Critical couplings of the tail 1/r⁶ + 1/r¹² outside a hard core, from Birman–Schwinger traces

In the continuum in three dimensions, H = −∇² − g v(r) (ħ = 1, mass ½), with v(r) = 1/r⁶ + 1/r¹² outside a hard core at r = 1, where the wavefunction vanishes. Bound states with ℓ = 0 appear at couplings g₁ < g₂ < …. Bound the first two from the sums Tₙ = Σⱼ gⱼ⁻ⁿ, then repeat for ℓ = 1 and for ℓ = 2.

Bounds are rounded outwards (lower ones down, upper ones up). Percentages come from the printed numbers.

At zero energy the decaying radial function is f/r, with f″ = −g v f and f(∞) = 1. It fits the core when the Jost function D(g) = f(1) vanishes. In f = Σ(−g)ⁿfₙ, with f₀ = 1, the step from v fₙ to fₙ₊₁ turns r^(−p) into r^(2−p)/((p − 2)(p − 1)). With D = Σ(−g)ⁿdₙ:

v f₀ = 1/r⁶ + 1/r¹²
f₁ = 1/(20r⁴) + 1/(110r¹⁰)
d₁ = 1/20 + 1/110 = 13/220 ≈ 0.05909091
v f₁ = 1/(20r¹⁰) + 13/(220r¹⁶) + 1/(110r²²)
f₂ = 1/(1440r⁸) + 13/(46200r¹⁴) + 1/(46200r²⁰)
d₂ = 1/1440 + 13/46200 + 1/46200 = 79/79200 ≈ 0.0009974747
d₃ ≈ 7.833195×10⁻⁶, d₄ ≈ 3.539662×10⁻⁸, d₅ ≈ 1.037599×10⁻¹⁰, d₆ ≈ 2.131140×10⁻¹³

Decimals are shown rounded, and later steps use unrounded values. D is the determinant Π(1 − g/gⱼ) of a positive kernel, so T₁ = d₁, T₂ = d₁T₁ − 2d₂, and so on by Newton's identities:

T₂ = 169/48400 − 79/39600 = 163/108900 ≈ 0.001496786
T₃ = 2119/23958000 − 1027/17424000 + 4275287/181930320000 ≈ 0.00005300434
T₄ ≈ 3.132075×10⁻⁶ − 1.493006×10⁻⁶ + 4.628706×10⁻⁷ − 1.415865×10⁻⁷ ≈ 1.960353×10⁻⁶
T₅ ≈ 7.312033×10⁻⁸, T₆ ≈ 2.732409×10⁻⁹

Positivity means Tₙ^(−1/n) < g₁ < Tₙ₋₁/Tₙ. By Bonferroni's inequalities, the first zero of D cut off at order n is a lower bound for odd n and an upper one for even n. A validated node count gives 26.745724 < g₁ < 26.745725, and brackets give each printed bound's relative error, from the middle of that interval.

n | Tₙ^(−1/n) | Tₙ₋₁/Tₙ | zero at order n
1 | 16.9 (37%) | none | 16.9 (37%)
2 | 25.84 (3.4%) | 39.5 (48%) | none
3 | 26.62 (0.47%) | 28.3 (5.8%) | 26.01 (2.8%)
4 | 26.724 (0.081%) | 27.04 (1.1%) | 26.814 (0.26%)
5 | 26.7419 (0.014%) | 26.810 (0.24%) | 26.7419 (0.014%)
6 | 26.74498 (0.0028%) | 26.761 (0.057%) | 26.74588 (0.00058%)

Four traces also define a 2×2 Ritz problem, (T₁ − gT₂)(T₃ − gT₄) = (T₂ − gT₃)², or g² − 292.5656g + 7146.909 = 0. Its roots G₁ ≈ 26.9021 and G₂ ≈ 265.66 give g₁ ≤ 26.91, 1.8 times closer than T₃/T₄, and g₂ ≤ 266. Taking G₂⁻⁴ ≈ 2.01×10⁻¹⁰ out of T₄ raises that trace's bound from 26.72492 to g₁ ≥ 26.72560, which removes 3.3% of its error. Taking G₁⁻² ≈ 0.0013817 out of T₂ gives g₂ ≥ 93, which is 19% below the node count's g₂ ≈ 114.25.

For ℓ = 1, the divisor is (p − 2)(p + 1):
v f₀ = 1/r⁶ + 1/r¹²
f₁ = 1/(28r⁴) + 1/(130r¹⁰)
d₁ = 1/28 + 1/130 = 79/1820 ≈ 0.04340659
v f₁ = 1/(28r¹⁰) + 79/(1820r¹⁶) + 1/(130r²²)
f₂ = 1/(2464r⁸) + 79/(433160r¹⁴) + 1/(59800r²⁰)
d₂ = 1/2464 + 79/433160 + 1/59800 ≈ 0.0006049472
d₃ ≈ 4.134989×10⁻⁶, d₄ ≈ 1.675982×10⁻⁸
T₂ = 6241/3312400 − 1325917/1095894800 = 480281/712331620 ≈ 0.0006742379
T₃ ≈ 0.00002926637 − 0.00002625870 + 0.00001240497 ≈ 0.00001541264
T₄ ≈ 6.690103×10⁻⁷ − 4.078784×10⁻⁷ + 1.794858×10⁻⁷ − 6.703927×10⁻⁸ ≈ 3.735784×10⁻⁷
Then g² − 406.3838g + 14961.27 = 0, so 40.450 ≤ g₁ ≤ 40.95 and, from T₂, 113 ≤ g₂ ≤ 366.

For ℓ = 2, the divisor is (p − 2)(p + 3):
v f₀ = 1/r⁶ + 1/r¹²
f₁ = 1/(36r⁴) + 1/(150r¹⁰)
d₁ = 1/36 + 1/150 = 31/900 ≈ 0.03444444
v f₁ = 1/(36r¹⁰) + 31/(900r¹⁶) + 1/(150r²²)
f₂ = 1/(3744r⁸) + 31/(239400r¹⁴) + 1/(75000r²⁰)
d₂ = 1/3744 + 31/239400 + 1/75000 = 637873/1556100000 ≈ 0.0004099177
d₃ ≈ 2.485123×10⁻⁶, d₄ ≈ 9.143741×10⁻⁹
T₂ = 961/810000 − 637873/778050000 = 641747/1750612500 ≈ 0.0003665843
T₃ ≈ 0.000012626791 − 0.000014119389 + 7.455368×10⁻⁶ ≈ 5.962770×10⁻⁶
T₄ ≈ 2.053843×10⁻⁷ − 1.502694×10⁻⁷ + 8.559867×10⁻⁸ − 3.657496×10⁻⁸ ≈ 1.041386×10⁻⁷
Then g² − 534.5921g + 27089.52 = 0, so 55.66 ≤ g₁ ≤ 56.69 and, from T₂, 134 ≤ g₂ ≤ 478.

In these two cases node counts give g₁ ≈ 40.515 and 55.817, and g₂ ≈ 144.14 and 175.72, so g₂/g₁ goes from 4.27 to 3.56 and 3.15. Bargmann's 1/T₁ now falls short of g₁ by 43% and 48%, and T₂^(−1/2) by 4.9% and 6.4%. Since 56.69 < 93, the first ℓ = 2 level binds before the second ℓ = 0 level.